Bose–Bose mixture on the simple orthorhombic lattice at filling 1/2 + 1/2

Each site of the infinite simple orthorhombic lattice holds any number of bosons a and b, with n = n_a + n_b. A site has 2 a-axis bonds, 2 b-axis bonds and 2 c-axis bonds.
H = −Σ_a-axis K_ij − 3 Σ_b-axis K_ij − 2 Σ_c-axis K_ij + Σ u_i, with K_ij = a_i†a_j + ¼b_i†b_j + h.c. and u = 5n_a(n_a − 1) + 10n_b(n_b − 1) + 20n_a n_b.
Bound e, the lowest energy per site at mean density ⟨n_a⟩ = 1/2 and ⟨n_b⟩ = 1/2.

Bounds and percentage ranges are rounded outwards (lower ends down, upper ends up). Gaps and other percentages come from the printed numbers.

Anderson's bound writes H as a sum of overlapping cluster Hamiltonians h, each at least its lowest level. A chemical potential handles the density: replacing u by v = u + 4.46n_a − 4.46n_b shifts e by 0. Each h conserves N = Σ n, so small N can be diagonalized (levels at or near the minimum are rounded down, to certified floors). For the tail of large N, h is bounded by a sum of one-site floors, since K_ij ≤ κ_i + κ_j with κ = n_a + ¼n_b, and minimizing over the composition gives u ≥ 5n² − 5n_a − 10n_b. Of the coefficients of n_a and n_b, the lower is used for n.
An a-axis bond has h = −K₁₂ + (1/12)(v₁ + v₂). On |a, b⟩, |ab, 0⟩ (symmetrized) it is [0, −5/4; −5/4, 5/3]. For N = 0…6 the lowest levels, with their (N_a, N_b), are 0, −0.628 (1, 0), −0.883 (2, 0), −0.74 (3, 0), −0.195 (4, 0), 0.756 (5, 0), 2.116 (6, 0). For whole n the floor is (5/12)n² − 1.455n ≥ n − 3.615 on each end, so h ≥ N − 7.23, which is at least −0.23 from N = 7 on.
A b-axis bond has 3 times the h of an a-axis bond.
A c-axis bond has 2 times the h of an a-axis bond.
So e ≥ −0.883 − 2.649 − 1.766 ≥ −5.298.

Trial states bound e from above. The best Gutzwiller product of one-site states that was found without phase separation has probabilities P(0), P(1), … ≈ 0.171, 0.671, 0.147, 0.011, <0.001, … with |⟨a⟩| = 0.63 and |⟨b⟩| = 0.50. From its unrounded amplitudes, on-site energy 2.6193 and hopping −5.5747 give e ≤ −2.955. Products of clusters of 2 sites, holding 1/2 of the b-axis bonds, give −3.021. Those of 3 sites, holding 2/3 of the b-axis bonds, give −3.048. Separating the species, each at density 1, in a cluster product and a Mott state dressed with particle–hole pairs, gives 1/2 × (−8.177) + 1/2 × (−0.169), or e ≤ −4.173.

In the table, a cluster's bonds first have equal weights within a class, each with its share of its ends. Then each u, n_a, n_b and bond gets its own weight. The chemical potential is optimized for every entry. Sectors up to the listed N are certified one by one, on symmetric states, which hold the lowest level by Perron–Frobenius. Gaps from the reweighted bounds to −4.173 are relative to T = 5.80, the size of the retained hopping energy in the phase-separated state.
clusters | sites | N ≤ | states in the largest sector | e ≥ (equal) | e ≥ (reweighted) | gap | seconds
bonds | 2, 2, 2 | 18 | 50 | −5.295 | −5.295 | 19% | 2
pairs of adjacent bonds of one class | 3, 3, 3 | 11 | 300 | −4.896 | −4.854 | 12% | 4
4-rings | 4, 4, 4 | 14 | 3600 | −4.738 | −4.697 | 9.0% | 18

Once averaged over the lattice's symmetries, a state has the same ⟨n⟩, ⟨u⟩ and ⟨K⟩ throughout each class, and reweighting exploits that. The optimum of the equally weighted 4-rings has these uncertified averages (leaving out a cluster whose bonds' best weights are nearly 0, where any missing share lies):
part | averages | its best share of the class's u or K
α: 4 sites of degree 2 | ⟨n⟩ = 1.00, ⟨u⟩ = 0.54 | 0.33
2 a-axis bonds α–α | ⟨K⟩ = 0.10 | 0.99
2 b-axis bonds α–α | ⟨K⟩ = 0.21 | 0.33
β: 4 sites of degree 2 | ⟨n⟩ = 1.00, ⟨u⟩ = 2.57 | 0.67
2 b-axis bonds β–β | ⟨K⟩ = 1.93 | 0.67
2 c-axis bonds β–β | ⟨K⟩ = 1.90 | 1.00
After reweighting, ⟨u⟩ = 1.54 on sites, ⟨K⟩ = 1.04 on a-axis bonds, ⟨K⟩ = 1.04 on b-axis bonds and ⟨K⟩ = 1.04 on c-axis bonds. Leaving the weights of n, of u or of the bonds unoptimized gives −4.736, −4.730 or −4.737. With all weights free, also making equivalent sites agree on every P(n) up to n = 4 adds nothing visible. Thus −4.697 ≤ e ≤ −4.173, and the Gutzwiller bound is too high by 21% to 31% of T.

With the hopping scaled by s, using reweighted pairs of adjacent bonds of one class:
s | e ≥ | Gutzwiller e ≤
1/4 | −0.558 | −0.0006
1/2 | −1.829 | −0.572
3/4 | −3.298 | −1.644
5/4 | −6.468 | −4.409
3/2 | −8.128 | −5.956
2 | −11.552 | −9.221
As e is concave in s, the true hopping energy at s = 1 is at least (−11.552 + 4.173)/1 = −7.379 and at most (−4.173 + 0.558)/0.75 = −4.82.